Quantum free energy of a crystal with the half-Heusler structure at T = 1/2

An infinite crystal has lattice vectors (0, 2, 2), (2, 0, 2) and (2, 2, 0), with A of mass 2 at (0, 0, 0), B of mass 1 at (1, 1, 1) and C of mass 6 at (2, 2, 2). Each pair along a unit vector n has energy ½κ(n·(u − u′))² in its displacements, with κ = 2 at distance √3 and κ = 1 at distance 2. With ħ and Boltzmann's constant 1, bound W, the excess of the quantum over the classical free energy per mode.

Bounds are rounded outwards (lower ones down, upper ones up), and the gaps between them come from the printed numbers.

W is the mean of g = T ln(sinh y/y), y = √x, over the eigenvalues x = ω² of D, the matrix of force constants with each row divided by the mass of its site. As a sum of T ln(1 + x/ν²) over Matsubara frequencies ν, g(x) has derivatives of alternating sign. Since (a − b)² ≤ 2a² + 2b² for each spring, x is at most twice the highest ω² of one atom with the rest clamped, so x ≤ 32/3.

Site A has four springs of 2 to mass 1 and six springs of 1 to mass 6, so its own block of D has eigenvalues 7/3, 7/3, 7/3 and it adds to tr D² 3×(7/3)² + 4×2 + 6×1/12 = 149/6.
Site B has four springs of 2 to mass 6 and four springs of 2 to mass 2, so its own block of D has eigenvalues 16/3, 16/3, 16/3 and it adds to tr D² 3×(16/3)² + 4×2/3 + 4×2 = 96.
Site C has four springs of 2 to mass 1 and six springs of 1 to mass 2, so its own block of D has eigenvalues 7/9, 7/9, 7/9 and it adds to tr D² 3×(7/9)² + 4×2/3 + 6×1/12 = 269/54.

For k = 0, 1, …, the moments mₖ = ⟨xᵏ⟩ begin 1, 76/27, 3397/243, 178570/2187, 39328075/78732, then about 3102.69. The means of (32/3 − x)xᵏ begin 212/27, 3899/243, 147542/2187, 29242805/78732, then about 2225.50. These means, and the rules and series below, use the unrounded moments.

A Gauss, Radau or Lobatto rule replaces the spectrum by a few weighted nodes with the same moments up to order K, fixing none, one or both ends of x's range as nodes. The others are the roots of a polynomial that is orthogonal under the weight which vanishes at those ends. The rule integrates a Hermite interpolant of g, whose remainder has one sign, so rules with a node at 0 give lower bounds and the others upper bounds.
K = 1: Lobatto gives (53/72) g(0) + (19/72) g(32/3), so W ≥ 0.183.
   Gauss gives g(76/27), so W ≤ 0.216.
K = 2: Radau gives 0.4332 g(0) + 0.5668 g(3397/684), so W ≥ 0.2047.
   Radau gives 0.91055 g(2.044) + 0.089447 g(32/3) ≈ 0.1457 + 0.0621, so W ≤ 0.2078.
K = 3: Lobatto gives 0.3783 g(0) + 0.590544 g(4.20455) + 0.03111 g(32/3) ≈ 0 + 0.183829 + 0.021588, so W ≥ 0.20541.
   Gauss, from the roots of 119205x² − 832614x + 677237, gives 0.632722 g(0.939851) + 0.367278 g(6.04487) ≈ 0.04809 + 0.15766, so W ≤ 0.20575.
K = 4: Radau, from the roots of x² − 7.690898x + 9.188405, gives 0.1654 g(0) + 0.50074 g(1.4792) + 0.3339061 g(6.211685) ≈ 0 + 0.0589386 + 0.1467678, so W ≥ 0.205706.
   Radau, from the roots of x² − 6.7357814x + 5.1725660, gives 0.6152797 g(0.8839177) + 0.380644 g(5.85186) + 0.0040765 g(32/3) ≈ 0.0440563 + 0.1588392 + 0.0028287, so W ≤ 0.205725.

Gaps are relative to the last row's midpoint, W ≈ 0.206.
K | W ≥ | W ≤ | gap/W
5 | 0.2057086 | 0.2057103 | 0.00083%
6 | 0.20570982 | 0.20570999 | 8.3×10⁻⁵%
These rules and 12 exact moments took 1 s. The Wigner–Kirkwood series begins with about 0.23457 − 0.038832 + 0.014400 − 0.0066074 ≈ 0.2035. At K = 6, knowing only x ≤ 64/3 gives W ≤ 0.20571006, and having no ceiling W ≤ 0.20571021, which multiply the gap by 1.4 and 2.3.

Doubling the mass of every A changes the moments to 1, 131/54, 11347/972, 143605/2187, 7471753/19683, …, and K = 6 then gives 0.17787981 ≤ W′ ≤ 0.17787986. The reduced isotopic partition-function ratio r per A has ln r = 9(W − W′)/T, so 0.5009392 ≤ ln r ≤ 0.5009433, where Bigeleisen and Mayer's first-order formula gives 0.583.